Casimir bounds for Fe₆ as a sulfide-bridged octahedron

All 6 sites are Fe²⁺ (s = 2). H = Σ J Sᵢ·Sⱼ over 12 bonds (model values, cm⁻¹):
J = 150 on 1–2, 1–6, 2–6, 3–4, 3–5, 4–5
J = 100 on 1–3, 1–5, 2–3, 2–4, 4–6, 5–6
Bound E₀, the lowest of its 15,625 energies, by splitting H into solvable pieces.

Bounds are rounded outwards (lower ones down, upper ones up). Gaps, the slack and its shares come from the printed numbers.

If H is a sum of pieces, E₀ is at least the sum of their lowest eigenvalues. S(A) sums the spins on the sites A, so S(A)² = Σ s(s+1) + 2Σ Sᵢ·Sⱼ. Two such spins of sizes a and b, coupled to c (written a ⊗ b → c), have S(A)·S(B) = [c(c+1) − a(a+1) − b(b+1)]/2. Images are under the 12 symmetries generated by (2 6)(3 5), (1 2)(4 5) and (1 3 2 4 6 5).

Minimizing each bond, E₀ ≥ −6×150×2×(2 + 1) − 6×100×2×(2 + 1) = −9000. That would need S₁·S(2,3,5,6) = −4×6 = −24, below its minimum −18.

A star is a site with some of its neighbours. A linear program shares the couplings among stars:
  50 S₁·S(2,3,5,6) ≥ −50×2×(8 + 1) = −900 [6 images]
  25 S₁·S(2,6) ≥ −25×2×(4 + 1) = −250; likewise S₂·S(1,6), S₃·S(4,5), S₄·S(3,5), S₅·S(3,4) and S₆·S(1,2)
Pairs in several pieces get their full J: 2×50 + 2×25 = 150 on 1–2; 2×50 = 100 on 1–3 (and pairs equivalent by symmetry). So E₀ ≥ −6×900 − 6×250 = −6900. No weights do better: ⟨Sᵢ·Sⱼ⟩ = −5 on 1–2, 1–6, 2–6, 3–4, 3–5, 4–5; −4 on 1–3, 1–5, 2–3, 2–4, 4–6, 5–6 obeys all such inequalities at this energy. But it makes S(1,2,6)² = 18 + 2×(−3×5) = −12, below its minimum 0.

Adding triangles:
  25 S(1,2,3)² ≥ 0; likewise S(1,3,5)², S(1,5,6)², S(2,3,4)², S(2,4,6)² and S(4,5,6)²
  50 S(1,2,6)² ≥ 0; likewise S(3,4,5)²
Pairs in several pieces get their full J: 100 + 50 = 150 on 1–2; 2×50 = 100 on 1–3 (and pairs equivalent by symmetry). Subtract the squares' s(s+1) terms, 750×6 = 4500. So E₀ ≥ −4500. Bicliques such as S(1,4)·S(2,3,5,6) gain nothing.

S(A)², S(B)² and S(A)·S(B) commute, so mixed pieces are solvable too, bonded or not:
  14 S₁·S(2,3,5,6) + 3 S(2,3,5,6)² is least at 2 ⊗ 4 → 2: 14×(−10) + 3×20 = −80 [6 images]
  30 S(1,2)·S(3,6) + 25 S(1,2)² − 6 S(3,6)² is least at 3 ⊗ 4 → 1: 30×(−15) + 25×12 − 6×20 = −270 [6 images]
Pairs in several pieces get their full J: 50 + 2×30 + 2×14 + 2×6 = 150 on 1–2; 2×30 + 2×14 + 2×6 = 100 on 1–3; 4×6 − 2×12 = 0 on 1–4 (and pairs equivalent by symmetry). Subtract the squares' s(s+1) terms, 300×6 = 1800. So E₀ ≥ −6×80 − 6×270 − 1800 = −3900.

Any state's mean energy bounds E₀ from above. A collinear state with 2, 5 down frustrates 1–3, 1–6, 3–4, 4–6 and gives −4×600 − 4×400 + 2×400 + 2×600 = −2000. In a coupled state Sᵢ acts as gᵢS(A) (projection theorem), with g = 1 at first. Joining A to B adds the energy K times the product S(A)·S(B), where K = Σ J gᵢgⱼ over the bonds between them:
  Align S(1,4) to 4: g = 1/2.
  Align S(2,5) to 4: g = 1/2.
  Align S(3,6) to 4: g = 1/2.
  S(1,4) with S(3,6), 4 ⊗ 4 → 4: product (20 − 20 − 20)/2 = −10, K = 2×100×(1/2)×(1/2) + 2×150×(1/2)×(1/2) = 125, energy −1250; g scales by 1/2 and 1/2.
  S(1,3,4,6) with S(2,5), 4 ⊗ 4 → 0: product (0 − 20 − 20)/2 = −20, K = 4×150×(1/4)×(1/2) + 4×100×(1/4)×(1/2) = 125, energy −2500.
So E₀ ≤ −1250 − 2500 = −3750, with S = 0.

method | certified E₀ | relative gap to −3767.6
12 bonds | ≥ −9000.0 | 139%
+ 66 stars | ≥ −6900.0 | 83%
+ 8 triangles | ≥ −4500.0 | 19%
+ 30 bicliques | ≥ −4500.0 | 19%
12 pieces as above | ≥ −3900.0 | 3.5%
SDP, ⟨O†O⟩ ≥ 0 for O linear in the spins (3 moments, <0.1 s) | ≥ −4500.1 | 19%
SDP, O quadratic (20 moments, <0.1 s) | ≥ −3777.7 | 0.27%
collinear | ≤ −2000.0 | 47%
coupled | ≤ −3750.0 | 0.47%
diagonalization (blocks ≤ 295, 0.1 s) | −3767.7 to −3767.6 | 0

Uncertified ⟨Sᵢ·Sⱼ⟩, averaged over images, in the ground state (coupled state in brackets): −2.61 (−2.50) on 1–2, −2.37 (−2.50) on 1–3. The last split's slack, −3767.6 + 3900 = 132.4, divides among its pieces by how far their means in that state (from unrounded correlations) exceed their minima:
piece | mean | minimum | share with images
30 S(1,2)·S(3,6) + 25 S(1,2)² − 6 S(3,6)² | −248.3 | −270 | 98%
14 S₁·S(2,3,5,6) + 3 S(2,3,5,6)² | −79.62 | −80 | 2%

Diagonalization finds S = 0 for the ground state. It puts other total spins, led by 1, above −3642.8, so at least 124.8 cm⁻¹ higher.